Consistent marginals for the spin-(½, 1) XY chain with single-ion anisotropy

Each cell n ∈ ℤ has spins aₙ and bₙ of lengths ½ and 1 (ħ = 1), and

H = Σₙ [−aˣₙbˣₙ − bˣₙaˣₙ₊₁ − 0.75 (aʸₙbʸₙ + bʸₙaʸₙ₊₁) + (bᶻₙ)²].

Bound the ground-state energy per cell, e, by requiring a cluster's density matrix to look translation invariant.

Gaps and percentages come from the printed, rounded numbers, unless stated otherwise.

On the consecutive sites a₁, b₁, a₂, b₂, a₃, b₃ (written a₁…b₃), sharing each term equally among its copies gives

K = −(1/3) (aˣ₁bˣ₁ + aˣ₂bˣ₂ + aˣ₃bˣ₃) − (1/2) (bˣ₁aˣ₂ + bˣ₂aˣ₃) − (1/4) (aʸ₁bʸ₁ + aʸ₂bʸ₂ + aʸ₃bʸ₃) − (3/8) (bʸ₁aʸ₂ + bʸ₂aʸ₃) + (1/3) [(bᶻ₁)² + (bᶻ₂)² + (bᶻ₃)²],

whose translates add up to H. The sectors of K begin at −0.7485 for even parity of the number of steps down from all spins up and −0.7485 for odd. So e ≥ −0.7485 (bounds are verified and rounded outwards). Averaged over translations, the true state has the same reduced density matrix (marginal) on a₁…b₂ and a₂…b₃, and minimizing ⟨K⟩ under that condition raises the bound to −0.7194. To see what matters, each row below requires one more operator to have the same mean on all its copies in the cluster. Each was picked for its gain and simplicity, from up to 13 tried at that step.

operator | copies' means in the previous optimal density matrix | e ≥ | part of the full gain so far | lost if only this row is dropped (from unrounded values)
(bᶻₙ)² | 0.32, 0.31, 0.14 | −0.7300 | 64% | 47%
aˣₙ(bˣₙ)²aˣₙ₊₁ | 0.219, 0.188 | −0.7254 | 79% | 3%
bˣₙbˣₙ₊₁ | 0.588, 0.666 | −0.7224 | 90% | 1%
aᶻₙbᶻₙ | −0.081, −0.068, −0.081 | −0.7217 | 92% | 5%
aˣₙbˣₙ | 0.376, 0.366, 0.375 | −0.7211 | 94% | 3%
aᶻₙ(bᶻₙ)²aᶻₙ₊₁ | 0.018, 0.023 | −0.7206 | 96% | 2%
bʸₙbʸₙ₊₁ | 0.148, 0.177 | −0.7204 | 97% | 0.8%

The multipliers of these conditions add terms that cancel between translates. Rounded, they give the certificate

K′ = −0.3 aˣ₁bˣ₁ − 0.45 aˣ₂bˣ₂ − 0.25 aˣ₃bˣ₃ − 0.5 bˣ₁aˣ₂ − 0.5 bˣ₂aˣ₃ − 0.25 aʸ₁bʸ₁ − 0.25 aʸ₂bʸ₂ − 0.25 aʸ₃bʸ₃ − 0.375 bʸ₁aʸ₂ − 0.375 bʸ₂aʸ₃ + 0.4 (bᶻ₁)² + 0.55 (bᶻ₂)² + 0.05 (bᶻ₃)² + 0.2 aˣ₁(bˣ₁)²aˣ₂ − 0.2 aˣ₂(bˣ₂)²aˣ₃ − 0.05 bˣ₁bˣ₂ + 0.05 bˣ₂bˣ₃ − 0.15 aᶻ₁bᶻ₁ + 0.2 aᶻ₂bᶻ₂ − 0.05 aᶻ₃bᶻ₃ − 0.15 aᶻ₁(bᶻ₁)²aᶻ₂ + 0.15 aᶻ₂(bᶻ₂)²aᶻ₃.

The multiplier of bʸₙbʸₙ₊₁ rounds to zero. The sectors of K′ begin at −0.72152 for even parity and −0.72152 for odd. So e ≥ −0.7216. The last row's −0.7204 uses the multipliers before rounding, and the full −0.7194 uses all the conditions, in separate certificates.

Matrix-product states of bond dimension χ give e ≤ −0.704 (χ = 2), −0.7089 (χ = 4) and −0.7091 (χ = 8 to 32). The best product state found has −0.6180, so the correlation energy is about 0.0911. The table's three lower bounds impose no condition, equal means for the terms of H, and equal marginals. The gap from the third to −0.7091 is given relative to the correlation energy.

best cluster tried of each length | states | no condition | terms of H | marginals | gap | time
b₁a₂b₂ | 18 | −0.765 | −0.765 | −0.765 | 61% | 0.03 s
a₁…b₂ | 36 | −0.821 | −0.765 | −0.765 | 61% | 0.04 s
a₁…a₃ | 72 | −0.740 | −0.729 | −0.729 | 22% | 0.06 s
a₁…b₃ | 216 | −0.7485 | −0.721 | −0.7194 | 11% | 0.4 s
a₁…a₄ | 432 | −0.740 | −0.720 | −0.7190 | 11% | 3 s

Hence −0.7190 ≤ e ≤ −0.7091. The lower bound comes from the marginals on a₁…a₄, by a separate certificate that is not printed. On a₁…a₄, operators outside H close 9% of the gap left at −0.720.

uncertified mean (a selection) | optimum on 6 spins | on 7 | trial state
aˣₙbˣₙ | 0.370 | 0.371 | 0.390
bˣₙaˣₙ₊₁ | 0.373 | 0.371 | 0.390
aʸₙbʸₙ | 0.164 | 0.164 | 0.135
bʸₙaʸₙ₊₁ | 0.164 | 0.164 | 0.135
(bᶻₙ)² | 0.269 | 0.269 | 0.272
aˣₙ(bˣₙ)²aˣₙ₊₁ | 0.201 | 0.200 | 0.214
bˣₙbˣₙ₊₁ | 0.616 | 0.616 | 0.660
aᶻₙbᶻₙ | −0.076 | −0.077 | −0.068

The optimum has entropy 1.00 bits on a₁…b₃ but 1.35 on a₁…b₂, a drop that no translation-invariant state can have. On a₁…a₄ the drop is 1.3 bits.

With coefficient g on O = (bᶻₙ)², equal marginals within a₁…b₃ and freshly optimized trial states with χ ≤ 16 give:

g | e ≥ | e ≤ | product state | gap | ⟨O⟩ at the optimum | in the trial state
0.25 | −0.9704 | −0.9650 | −0.8828 | 6.6% | 0.410 | 0.420
0.5 | −0.8748 | −0.8671 | −0.7808 | 8.9% | 0.356 | 0.364
1 | −0.7194 | −0.7091 | −0.6180 | 11% | 0.269 | 0.272
1.5 | −0.602 | −0.590 | −0.500 | 13% | 0.205 | 0.205
2 | −0.512 | −0.501 | −0.414 | 13% | 0.157 | 0.156